Jaynes–Cummings–Hubbard model on the ABAB chain at filling 1

Each site of the infinite ABAB chain (sites of two types alternate) holds any number of photons a, and one two-level atom with lowering operator σ, so that n = a†a + σ†σ counts excitations. An A site (1/2 of all) has 2 neighbours, and a B site has 2 neighbours.
H = −Σ_⟨ij⟩ K_ij + Σ u_i, with K_ij = a_i†a_j + h.c. and u = −6(a†σ + σ†a), to which B sites add ½n.
Bound e, the lowest energy per site at mean density ⟨n⟩ = 1.

Bounds and percentage ranges are rounded outwards (lower ends down, upper ends up). Gaps and other percentages come from the printed numbers.

Anderson's bound writes H as a sum of overlapping cluster Hamiltonians h, each at least its lowest level. A chemical potential handles the density: replacing u by v = u + 5n shifts e by 5. Each h conserves N = Σ n, so small N can be diagonalized (levels at or near the minimum are rounded down, to certified floors). For the tail of large N, h is bounded by a sum of one-site floors, since ±K_ij ≤ n_i + n_j, and a tangent to the lower polariton, −6√n, gives u ≥ −9/2 − 2n before the shift on B.
A bond, from A to B, has h = −K₁₂ + ½v₁ + ½v₂. For N = 0…6 the lowest levels are 0, −0.931, −1.4098, −1.216, −0.775, −0.184, 0.511. For whole n the floor is 0.5n − 2.25 ≥ 0.49n − 2.25 on A and 0.75n − 2.25 ≥ 0.49n − 2.25 on B, so h ≥ 0.49N − 4.5, which is at least −1.07 from N = 7 on. So e ≥ −5 − 1.4098 ≥ −6.410.

For the star of bonds around an A site, let h be 0.56u + 2.97n at the centre, plus the mean of 0.38u + 2.27n − 0.94K over its 2 neighbours. For N = 0…5 the lowest levels are 0, −0.594, −0.7378, −0.731, −0.497, −0.151, and none is below 0.267 from there to N = 9. For whole n the floor is 0.91n − 2.52 ≥ 0.38n − 2.52 on the centre and 0.38n − 0.855 ≥ 0.38n − 0.855 on each of 2 tips, so h ≥ 0.38N − 4.23, which is at least −0.43 from N = 10 on.
For the star of bonds around a B site, let h be 0.62u + 2.92n at the centre, plus the mean of 0.44u + 2.22n − 1.06K over its 2 neighbours. For N = 0…6 the lowest levels are 0, −0.788, −1.229, −1.4966, −1.484, −1.346, −1.127, and none is below −0.850 from there to N = 23. For whole n the floor is 0.93n − 2.79 ≥ 0.138n − 2.79 on the centre and 0.14n − 0.99 ≥ 0.138n − 0.99 on each of 2 tips, so h ≥ 0.138N − 4.77, which is at least −1.458 from N = 24 on.
The stars add up to H with u replaced by u + 5.19n, so e ≥ −5.19 + 1/2 × (−0.7378) + 1/2 × (−1.4966) ≥ −6.308.

Trial states bound e from above. The best Gutzwiller product of one-site states that was found has probabilities P(0), P(1), … ≈ 0.148, 0.653, 0.178, 0.020, 0.001, <0.001, … with |⟨a⟩| = 0.75 and |⟨σ⟩| = 0.41 on A, and 0.234, 0.620, 0.133, 0.012, 0.001, <0.001, … with |⟨a⟩| = 0.71 and |⟨σ⟩| = 0.42 on B. From its unrounded amplitudes, on-site energy −5.0561 and hopping −1.0678 give e ≤ −6.123. Products of clusters of 2 sites, holding 1/2 of the bonds, give −6.151. Matrix-product states of bond dimension 2, 4, 8 and 12 give −6.189, −6.212, −6.216 and −6.216.

In the table, a cluster's bonds first have equal weights within a class, each with its share of its ends. Then each u, n and bond gets its own weight. The chemical potential is optimized for every entry. Sectors up to the listed N are certified one by one, on symmetric states, which hold the lowest level by Perron–Frobenius. An asterisk means that the tail's floor is reached, so a higher N could do better. Gaps from the reweighted bounds to −6.216 are relative to T = 0.994, the size of the hopping energy in the matrix-product state.
clusters | sites | N ≤ | states in the largest sector | e ≥ (equal) | e ≥ (reweighted) | gap | seconds
bonds | 2 | 18 | 72 | −6.410 | −6.410 | 20% | 0.09
stars | 3, 3 | 23 | 1082 | −6.315 | −6.305* | 9.0% | 2
4 consecutive sites | 4 | 30 | 72160 | −6.282 | −6.270 | 5.4% | 59

Once averaged over the lattice's symmetries, a state has the same ⟨n⟩, ⟨u⟩ and ⟨K⟩ throughout each class, and reweighting exploits that. The optimum of the equally weighted 4 consecutive sites has these uncertified averages:
part | averages | its best share of the class's u or K
α: 1 B site of degree 1 | ⟨n⟩ = 0.95, ⟨u⟩ = −4.87 | 0.16
β: 1 A site of degree 2 | ⟨n⟩ = 1.06, ⟨u⟩ = −5.72 | 0.82
γ: 1 B site of degree 2 | ⟨n⟩ = 0.94, ⟨u⟩ = −4.73 | 0.84
δ: 1 A site of degree 1 | ⟨n⟩ = 1.05, ⟨u⟩ = −5.76 | 0.18
1 bond α–β | ⟨K⟩ = 1.05 | 0.24
1 bond β–γ | ⟨K⟩ = 1.00 | 0.51
1 bond γ–δ | ⟨K⟩ = 1.03 | 0.25
After reweighting, ⟨u⟩ = −4.74 on B sites, ⟨u⟩ = −5.72 on A sites and ⟨K⟩ = 1.04 on bonds. Leaving the weights of n, of u or of the bonds unoptimized gives −6.280, −6.281 or −6.278. With all weights free, also making equivalent sites agree on every P(n) up to n = 4 gives −6.268. Thus −6.268 ≤ e ≤ −6.216, and the Gutzwiller bound is too high by 9.3% to 15% of T.

With the hopping scaled by s, using reweighted stars:
s | e ≥ | Gutzwiller e ≤
1/4 | −5.781 (limited by the tail) | −5.750
1/2 | −5.884 (limited by the tail) | −5.752
3/4 | −6.063 (limited by the tail) | −5.886
5/4 | −6.586 | −6.410
3/2 | −6.897 | −6.727
2 | −7.572 | −7.416
As e is concave in s, the true hopping energy at s = 1 is at least (−7.572 + 6.216)/1 = −1.356 and at most (−6.216 + 5.884)/0.5 = −0.664.